The curvature of the energy in N for the Bose–Hubbard model on a tetrahedron

The bonds ⟨ij⟩ are 1–2, 1–3, 1–4, 2–3, 2–4, 3–4. N bosons have H = −Σ t(bᵢ†bⱼ + bⱼ†bᵢ) + Σ U nᵢ(nᵢ − 1)/2. With E(N) the lowest eigenvalue, is G = E(N + 1) + E(N − 1) − 2E(N) positive?
  (a) N = 4; t = 1; U = 12
  (b) N = 4; t = 1; U = 3

Bounds are rounded outwards (lower ones down, upper ones up). Percentages come from the rounded numbers as printed.

(a) Take N = 3. Use the symmetric wavefunction ψ of the N positions, labelled by the sites' occupations. A hop from a site with n bosons then carries a factor n. No off-diagonal element is positive, so by Perron–Frobenius some ground state is nonnegative and has every symmetry. Up to the site permutations (1 2 3 4) and (1 2), the amplitudes (with their weights) are ψ₁ on 3000 (4), ψ₂ on 2100 (36), ψ₃ on 1110 (24). The weight w counts the configurations that share an amplitude, times N!/Π nᵢ!. H is symmetric for the squared norm Σ wψ², and ⟨H⟩ = Σ wψ(Hψ)/Σ wψ². On the amplitudes, H acts as
  (Hψ)₁ = 36ψ₁ − 9ψ₂
  (Hψ)₂ = −ψ₁ + 8ψ₂ − 4ψ₃
  (Hψ)₃ = −6ψ₂ − 3ψ₃
For any positive ψ, the lowest level is a weighted average of the entry-by-entry ratios Hψ/ψ, as the overlap of ψ with that nonnegative ground state shows. So the least ratio is a lower bound (Barta), while ⟨H⟩ is an upper bound. ψ = (2, 7, 22) gives Hψ = (9, −34, −108), with ratios of about 4.5, −4.86, −4.91. The least gives E(3) ≥ −54/11 ≥ −4.9091, and ⟨H⟩ = (72 − 8568 − 57024)/(16 + 1764 + 11616) ≤ −4.8910.

Take N = 4. The amplitudes (with their weights) are ψ₁ on 4000 (4), ψ₂ on 3100 (48), ψ₃ on 2200 (36), ψ₄ on 2110 (144), ψ₅ on 1111 (24). Now
  (Hψ)₁ = 72ψ₁ − 12ψ₂
  (Hψ)₂ = −ψ₁ + 34ψ₂ − 3ψ₃ − 6ψ₄
  (Hψ)₃ = −4ψ₂ + 24ψ₃ − 8ψ₄
  (Hψ)₄ = −2ψ₂ − 2ψ₃ + 6ψ₄ − 2ψ₅
  (Hψ)₅ = −12ψ₄
ψ = (1, 2, 4, 10, 39) gives Hψ = (48, −5, 8, −30, −120), with ratios of about 48, −2.5, 2, −3, −3.08. The least gives E(4) ≥ −40/13 ≥ −3.0770, and ⟨H⟩ = (192 − 480 + 1152 − 43200 − 112320)/(4 + 192 + 576 + 14400 + 36504) ≤ −2.9928.

Take N = 5. The amplitudes (with their weights) are ψ₁ on 5000 (4), ψ₂ on 4100 (60), ψ₃ on 3200 (120), ψ₄ on 3110 (240), ψ₅ on 2210 (360), ψ₆ on 2111 (240). Now
  (Hψ)₁ = 120ψ₁ − 15ψ₂
  (Hψ)₂ = −ψ₁ + 70ψ₂ − 4ψ₃ − 8ψ₄
  (Hψ)₃ = −2ψ₂ + 45ψ₃ − 4ψ₄ − 6ψ₅
  (Hψ)₄ = −2ψ₂ − 2ψ₃ + 34ψ₄ − 6ψ₅ − 3ψ₆
  (Hψ)₅ = −2ψ₃ − 4ψ₄ + 19ψ₅ − 4ψ₆
  (Hψ)₆ = −3ψ₄ − 6ψ₅ + 6ψ₆
ψ = (1, 1, 2, 4, 7, 22) gives Hψ = (105, 29, 30, 22, 25, 78), with ratios of about 105, 29, 15, 5.5, 3.57, 3.55. The least gives E(5) ≥ 39/11 ≥ 3.5454, and ⟨H⟩ = (420 + 1740 + 7200 + 21120 + 63000 + 411840)/(4 + 60 + 480 + 3840 + 17640 + 116160) ≤ 3.6569.

Hence G ≥ 3.5454 − 4.9091 − 2·(−2.9928) = 4.6219 and G ≤ 3.6569 − 4.891 − 2·(−3.077) = 4.9199, a range of 6.3% of the uncertified numerical value 4.753. So G > 0, and at any chemical potential μ strictly between 1.9163 and 6.5382, E − μN is lower at N = 4 than at 3 or 5.

(b) Take N = 3. Up to the site permutations (1 2 3 4) and (1 2), the amplitudes (with their weights) are ψ₁ on 3000 (4), ψ₂ on 2100 (36), ψ₃ on 1110 (24). Now
  (Hψ)₁ = 9ψ₁ − 9ψ₂
  (Hψ)₂ = −ψ₁ − ψ₂ − 4ψ₃
  (Hψ)₃ = −6ψ₂ − 3ψ₃
ψ = (7, 12, 17) gives Hψ = (−45, −87, −123), with ratios of about −6.43, −7.25, −7.24. The least gives E(3) ≥ −29/4 = −7.25, and ⟨H⟩ = (−1260 − 37584 − 50184)/(196 + 5184 + 6936) ≤ −7.2286.

Take N = 4. The amplitudes (with their weights) are ψ₁ on 4000 (4), ψ₂ on 3100 (48), ψ₃ on 2200 (36), ψ₄ on 2110 (144), ψ₅ on 1111 (24). Now
  (Hψ)₁ = 18ψ₁ − 12ψ₂
  (Hψ)₂ = −ψ₁ + 7ψ₂ − 3ψ₃ − 6ψ₄
  (Hψ)₃ = −4ψ₂ + 6ψ₃ − 8ψ₄
  (Hψ)₄ = −2ψ₂ − 2ψ₃ − 3ψ₄ − 2ψ₅
  (Hψ)₅ = −12ψ₄
ψ = (2, 4, 5, 7, 10) gives Hψ = (−12, −31, −42, −59, −84), with ratios of about −6, −7.75, −8.4, −8.43, −8.4. The least gives E(4) ≥ −59/7 ≥ −8.4286, and ⟨H⟩ = (−96 − 5952 − 7560 − 59472 − 20160)/(16 + 768 + 900 + 7056 + 2400) = −4662/557 ≤ −8.3698.

Take N = 5. The amplitudes (with their weights) are ψ₁ on 5000 (4), ψ₂ on 4100 (60), ψ₃ on 3200 (120), ψ₄ on 3110 (240), ψ₅ on 2210 (360), ψ₆ on 2111 (240). Now
  (Hψ)₁ = 30ψ₁ − 15ψ₂
  (Hψ)₂ = −ψ₁ + 16ψ₂ − 4ψ₃ − 8ψ₄
  (Hψ)₃ = −2ψ₂ + 9ψ₃ − 4ψ₄ − 6ψ₅
  (Hψ)₄ = −2ψ₂ − 2ψ₃ + 7ψ₄ − 6ψ₅ − 3ψ₆
  (Hψ)₅ = −2ψ₃ − 4ψ₄ + ψ₅ − 4ψ₆
  (Hψ)₆ = −3ψ₄ − 6ψ₅ − 3ψ₆
ψ = (3, 6, 10, 13, 17, 24) gives Hψ = (0, −51, −76, −115, −151, −213), with ratios of about 0, −8.5, −7.6, −8.85, −8.88, −8.875. The least gives E(5) ≥ −151/17 ≥ −8.8824, and ⟨H⟩ = (−18360 − 91200 − 358800 − 924120 − 1226880)/(36 + 2160 + 12000 + 40560 + 104040 + 138240) ≤ −8.8183.

Hence G ≥ −8.8824 − 7.25 − 2·(−8.3698) = 0.6072 and G ≤ −8.8183 − 7.2286 − 2·(−8.4286) = 0.8103, a range of 29% of the numerical value 0.693. So G > 0, and at any chemical potential μ strictly between −1.1198 and −0.5126, E − μN is lower at N = 4 than at 3 or 5.